NH₃⁹⁺ as an even chain: a lower bound from the local energy of a combination of Slater functions

An electron moves around these fixed nuclei, with positions (x, y, z) in bohr:
  1: charge 7 at (0, 0, −0.007)
  2: charge 1 at (0, 0, 0.393)
  3: charge 1 at (0, 0, 0.793)
  4: charge 1 at (0, 0, 1.193)
E is the ground-state energy. In atomic units, without the constant repulsion between the nuclei, H = −∇²/2 + V, where V is the sum over the nuclei of −(charge)/(distance from the nucleus). Write Δ for ∇².
A variational calculation with many Gaussians gives E ≈ −29.113 (computed). The task is to prove a lower bound without a basis set.

Terms that are alike share a coefficient, and are written as sums:
  Σ is over all the nuclei
  Σ_A is over nucleus 1
  Σ_B is over nucleus 2
  Σ_C is over nucleus 3
  Σ_D is over nucleus 4
  Σ_K is over the pair (1, 2), 0.40 apart
  Σ_L is over the pair (2, 3), 0.40 apart
  Σ_M is over the pair (3, 4), 0.40 apart
Inside a sum, a is the electron's distance from the first nucleus and b from the second. So |∇a| = 1 and Δa = 2/a, and c = ∇a·∇b is the cosine of the angle between the directions to the two nuclei. Also r² = x² + y² + z².

For a positive function P, which may have cusps but no kink across a surface, the local energy of φ = P is
  W = Hφ/φ = V − ΔP/(2P).
For any state ψ, integration by parts gives ⟨ψ|H − W|ψ⟩ = ∫|∇ψ − ψ∇φ/φ|²/2 ≥ 0, so E ≥ inf W (Barta's inequality). If P is a linear combination of fixed functions, W ≥ a given bound is one linear constraint on the coefficients for each point, so the best bound comes from linear programs, and needs no integrals. Only a few constraints are active. Adding a multiple of f to P changes W at the rate ((V − W)f − Δf/2)/P. The sum of these rates, weighted by the active constraints' Lagrange multipliers, is the rate at which the best bound starts to change, so it gives the coefficient's sign. The exception is an f that outgrows P far away, as a negative coefficient would then make P negative. Limits are for ε → 0⁺. Where W diverges, the constraint is that its leading coefficient is not negative, and the rates are those of that coefficient. The rates use the printed coefficients. Multipliers and optimized values are only computed. The multipliers add up to 1, apart from those where W diverges, and negligible ones are left out. “Proved” means that P > 0 and W ≥ the bound were verified for all configurations by interval arithmetic on boxes, with 1/r as a coordinate far away, and with each pole bounded through its coefficient. Proved bounds are rounded down, and the gaps and their percentages come from the bounds and E as printed.

Far away, W tends to −k²/2 if P falls off as exp(−kr), so the bound can only approach E if k ≤ √(−2E) ≈ 7.63. Start with equal orbitals on all the nuclei, P = Σ(exp(−7a)). At a nucleus, W has a pole with coefficient 7/P minus the charge. For one nucleus of each kind:
  nucleus 1: P ≈ 1.065, coefficient −0.427
  nucleus 2: P ≈ 1.125, coefficient 5.222
  nucleus 3: P ≈ 1.125, coefficient 5.222
  nucleus 4: P ≈ 1.065, coefficient 5.573
A negative pole leaves W unbounded below, so this gives no bound.

Each new term comes from a scan of simple ones, with exponents and constants sized from the variational calculation. Every candidate in turn is added, with all the coefficients roughly optimized, and is set aside if that fails or makes them very large. One of the rest is picked by how close its bound comes to the computed E, with a penalty for a long formula. The other candidates shown are sampled afterwards, favouring those that gain, but leaving out any that beat it or nearly tie. Pairs of the candidates shown are tried too, though some may be skipped. A pair is kept only if it looks clearly better than those tried that include the term picked and have no tiny coefficient. The search also tries dropping a term that it added earlier. These tries are reported only when they are adopted.

Round 1. About 120 candidates are tried for a term βf, including these:
  f = Σ_K(ab exp(−5a − 5b)), Δf = Σ_K((2a/b + 2b/a − 10a(2 + c) − 10b(2 + c) + 2c + 50ab(1 + c)) exp(−5a − 5b)).
  f = Σ_D(a exp(−7a)), Δf = Σ_D((2/a − 28 + 49a) exp(−7a)). It outgrows P far away, so β ≥ 0.
  f = exp(−10√(0.1 + r²)), Δf = (100r²/(0.1 + r²) + 10r²/((0.1 + r²)√(0.1 + r²)) − 30/√(0.1 + r²)) exp(−10√(0.1 + r²)).
  f = Σ_K(exp(−10a − 10b)), Δf = Σ_K((−20/a − 20/b + 200 + 200c) exp(−10a − 10b)).
With all the coefficients optimized again:
  f | best β | bound
  Σ_K(ab exp(−5a − 5b)) | −9.1 | −38
  Σ_D(a exp(−7a)) | no bound
  exp(−10√(0.1 + r²)) | −1.5 | −41
  Σ_K(exp(−10a − 10b)) | 11 | −47
Keep Σ_K(ab exp(−5a − 5b)), so that P = Σ(exp(−7a)) + β Σ_K(ab exp(−5a − 5b)).
With β = −9, E ≥ −38.3 is proved, which leaves a gap of 9.2 to the computed E.
At the optimum, the active constraint is:
  (1) (0.004, 0, 0.135), 0.14 from nucleus 1: multiplier 1

Round 2. About 110 candidates are tried for a term γf, including these:
  f = Σ_K(exp(−1.4a − 5.6b)), Δf = Σ_K((−2.8/a − 11.2/b + 1.96(17 + 8c)) exp(−1.4a − 5.6b)).
  f = Σ_L((b − a) exp(−7b)), Δf = Σ_L((−2/a + 2/b − 28 + 14a/b − 49a + 49b + 14c) exp(−7b)).
  f = Σ_C(exp(−10a)), Δf = Σ_C((100 − 20/a) exp(−10a)).
  f = Σ_K(exp(−7a)/(0.5 + b)), Δf = Σ_K((−14/(a(0.5 + b)) + 49/(0.5 + b) − 2/(b(0.5 + b)²) + 14c/(0.5 + b)² + 2/(0.5 + b)³) exp(−7a)).
  f = Σ_K(exp(−3.5a − 7b)), Δf = Σ_K((−7/a − 14/b + 61.25 + 49c) exp(−3.5a − 7b)).
  f = Σ_B(exp(−7a)), Δf = Σ_B((49 − 14/a) exp(−7a)).
  f = Σ_D(a exp(−10a)), Δf = Σ_D((2/a − 40 + 100a) exp(−10a)).
With all the coefficients optimized again:
  f | rate at (1) | best γ | bound
  Σ_K(exp(−1.4a − 5.6b)) | 2.1 | 0.62 | −37.4
  Σ_L((b − a) exp(−7b)) | −0.20 | −3.4 | −37.6
  Σ_C(exp(−10a)) | −0.14 | −0.65 | −38.2
  Σ_K(exp(−7a)/(0.5 + b)) | 20 | 1.5 | −33.0
  Σ_K(exp(−3.5a − 7b)) | 5.6 | 0.44 | −36.2
  Σ_B(exp(−7a)) | −4.8 | −0.87 | −33.9
  Σ_D(a exp(−10a)) | −0.0027 | no gain (meaning under about 1% of what is left to gain)
Keep Σ_K(exp(−7a)/(0.5 + b)), so that P = Σ(exp(−7a)) + β Σ_K(ab exp(−5a − 5b)) + γ Σ_K(exp(−7a)/(0.5 + b)).
With γ = 1.4 and β = −9, E ≥ −33.1 is proved, which leaves a gap of 4.0.
At the optimum, the active constraints are:
  (1) (0.35, 0, 0.16), 0.39 from nucleus 1: multiplier 0.64
  (2) (0, 0, −0.04), 0.033 from nucleus 1: multiplier 0.36

Round 3. About 110 candidates are tried for a term δf, including these:
  f = Σ_D(exp(−10a)), Δf = Σ_D((100 − 20/a) exp(−10a)).
  f = Σ_A(exp(−7a)), Δf = Σ_A((49 − 14/a) exp(−7a)).
  f = Σ_D(a exp(−10a)).
  f = z exp(−7√(0.1 + r²))/(0.1 + r²), Δf = (−35z/((0.1 + r²)√(0.1 + r²)) − 10z/(0.1 + r²)² + 49r²z/(0.1 + r²)² + 35r²z/((0.1 + r²)²√(0.1 + r²)) + 8r²z/(0.1 + r²)³) exp(−7√(0.1 + r²)).
  f = Σ_K(exp(−5.6a − 1.4b)), Δf = Σ_K((−11.2/a − 2.8/b + 1.96(17 + 8c)) exp(−5.6a − 1.4b)).
  f = Σ_L((a − b)² exp(−3.5a − 3.5b)), Δf = Σ_L((4(a − b)/a − 7(a − b)²/a − 4(a − b)/b − 7(a − b)²/b + 4(1 − c) + 24.5(1 + c)(a − b)²) exp(−3.5a − 3.5b)).
  f = Σ_K(a² exp(−7b)), Δf = Σ_K((6 − 14a²/b + 49a² − 28ac) exp(−7b)). It outgrows P far away, so δ ≥ 0.
With all the coefficients optimized again:
  f | rates at (1), (2) | weighted sum | best δ | bound
  Σ_D(exp(−10a)) | −0.0028, −0.00049 | −0.0020 | no gain
  Σ_A(exp(−7a)) | 1.3, 1.6 | 1.4 | 12 | −30.8
  Σ_D(a exp(−10a)) | −0.0022, −0.00059 | −0.0016 | no gain
  z exp(−7√(0.1 + r²))/(0.1 + r²) | 2.0, 1.7 | 1.9 | 0.093 | −32.8
  Σ_K(exp(−5.6a − 1.4b)) | 2.3, −7.9 | −1.4 | −1.7 | −32.0
  Σ_L((a − b)² exp(−3.5a − 3.5b)) | 0.038, −0.18 | −0.040 | −20 | −32.3
  Σ_K(a² exp(−7b)) | 0.042, −0.066 | 0.0031 | no gain
Keep Σ_A(exp(−7a)), so that P = Σ(exp(−7a)) + β Σ_K(ab exp(−5a − 5b)) + γ Σ_K(exp(−7a)/(0.5 + b)) + δ Σ_A(exp(−7a)).
With δ = 10, γ = 2 and β = −8.5, E ≥ −30.79 is proved, which leaves a gap of 1.7.
At the optimum, the active constraints are:
  (1) (0.26, 0, 0.28), 0.28 from nucleus 2: multiplier 1
  (2) (ε, 0, −0.007), on nucleus 1: the coefficient of 1/ε in W, multiplier 20

Round 4. So far k = 7. Try other values in P = Σ(exp(−ka)) + β Σ_K(ab exp(−5a − 5b)) + γ Σ_K(exp(−ka)/(0.5 + b)) + δ Σ_A(exp(−ka)), optimizing the coefficients for each:
  k = 5.4: −41.17
  k = 6.1: −39.36
  k = 6.6: −35.90
  k = 7: −30.76
  k = 7.1: set aside (meaning that the optimization failed, or made a coefficient far larger)
  k = 7.6: −31.37
So k stays at 7.

Round 5. About 110 candidates are tried for a term ηf, including these:
  f = Σ_K(exp(−5.6a − 1.4b)).
  f = Σ_L((a + b)² exp(−3.5a − 3.5b)), Δf = Σ_L((4(a + b)/a − 7(a + b)²/a + 4(a + b)/b − 7(a + b)²/b + 4(1 + c) − 28(1 + c)(a + b) + 24.5(1 + c)(a + b)²) exp(−3.5a − 3.5b)). It outgrows P far away, so η ≥ 0.
  f = Σ_C(a² exp(−7a)), Δf = Σ_C((6 − 42a + 49a²) exp(−7a)). It outgrows P far away, so η ≥ 0.
With all the coefficients optimized again:
  f | rates at (1), (2) | weighted sum | best η | bound
  Σ_K(exp(−5.6a − 1.4b)) | 0.49, −0.060 | −0.71 | −8.3 | −29.57
  Σ_L((a + b)² exp(−3.5a − 3.5b)) | 0.53, −0.011 | 0.31 | 8.3 | −30.28
  Σ_C(a² exp(−7a)) | 0.054, −0.0012 | 0.03 | 41 | −30.51
Keep Σ_K(exp(−5.6a − 1.4b)), so that P = Σ(exp(−7a)) + β Σ_K(ab exp(−5a − 5b)) + γ Σ_K(exp(−7a)/(0.5 + b)) + δ Σ_A(exp(−7a)) + η Σ_K(exp(−5.6a − 1.4b)).
With η = −8, δ = 24, γ = 10.4 and β = 90, E ≥ −29.59 is proved, which leaves a gap of 0.48.
At the optimum, the active constraints are:
  (1) (0.19, 0, 0.12), 0.23 from nucleus 1: multiplier 0.691
  (2) (0, 0, −0.07), 0.063 from nucleus 1: multiplier 0.3
  (3) (0, 0, 0.34), 0.053 from nucleus 2: multiplier 0.009

Round 6. About 110 candidates are tried for a term ζf, including these:
  f = Σ_K(b exp(−7a)), Δf = Σ_K((2/b − 14b/a + 49b − 14c) exp(−7a)). It outgrows P far away, so ζ ≥ 0.
  f = Σ_B(exp(−7a)/(0.2 + a)), Δf = Σ_B((−14/(a(0.2 + a)) + 49/(0.2 + a) − 2/(a(0.2 + a)²) + 14/(0.2 + a)² + 2/(0.2 + a)³) exp(−7a)).
  f = Σ_C(a² exp(−10a)), Δf = Σ_C((6 − 60a + 100a²) exp(−10a)).
  f = Σ_K((a − b)² exp(−3.5a − 3.5b)), Δf = Σ_K((4(a − b)/a − 7(a − b)²/a − 4(a − b)/b − 7(a − b)²/b + 4(1 − c) + 24.5(1 + c)(a − b)²) exp(−3.5a − 3.5b)).
  f = z exp(−10√(0.1 + r²)), Δf = (100r²z/(0.1 + r²) + 10r²z/((0.1 + r²)√(0.1 + r²)) − 50z/√(0.1 + r²)) exp(−10√(0.1 + r²)).
  f = Σ_M((a + b)² exp(−3.5a − 3.5b)), Δf = Σ_M((4(a + b)/a − 7(a + b)²/a + 4(a + b)/b − 7(a + b)²/b + 4(1 + c) − 28(1 + c)(a + b) + 24.5(1 + c)(a + b)²) exp(−3.5a − 3.5b)). It outgrows P far away, so ζ ≥ 0.
  f = Σ_D(a exp(−7a)). It outgrows P far away, so ζ ≥ 0.
With all the coefficients optimized again:
  f | rates at (1), (2), (3) | weighted sum | best ζ | bound
  Σ_K(b exp(−7a)) | −0.090, 0.17, −0.63 | −0.017 | no gain
  Σ_B(exp(−7a)/(0.2 + a)) | −0.57, −0.30, 92 | 0.34 | 0.11 | −29.55
  Σ_C(a² exp(−10a)) | −0.0013, −0.00069, −0.0066 | −0.0012 | −8.7 | −29.56
  Σ_K((a − b)² exp(−3.5a − 3.5b)) | −0.034, 0.027, 0.71 | −0.0090 | −8.7 | −29.52
  z exp(−10√(0.1 + r²)) | 0.014, 0.0016, 0.0073 | 0.010 | 32 | −29.40
  Σ_M((a + b)² exp(−3.5a − 3.5b)) | −0.0099, −0.012, −0.055 | −0.011 | no gain
  Σ_D(a exp(−7a)) | −0.0015, −0.00090, −0.013 | −0.0014 | no gain
Keep z exp(−10√(0.1 + r²)), so that P = Σ(exp(−7a)) + β Σ_K(ab exp(−5a − 5b)) + γ Σ_K(exp(−7a)/(0.5 + b)) + δ Σ_A(exp(−7a)) + η Σ_K(exp(−5.6a − 1.4b)) + ζz exp(−10√(0.1 + r²)).
With ζ = 30, η = −4, δ = 23, γ = 5.8 and β = 45, E ≥ −29.41 is proved, which leaves a gap of 0.30.

In all, P = Σ(exp(−7a)) + 45 Σ_K(ab exp(−5a − 5b)) + 5.8 Σ_K(exp(−7a)/(0.5 + b)) + 23 Σ_A(exp(−7a)) − 4 Σ_K(exp(−5.6a − 1.4b)) + 30z exp(−10√(0.1 + r²))
gives E ≥ −29.41. The gap is 1.0% of the binding energy, −E.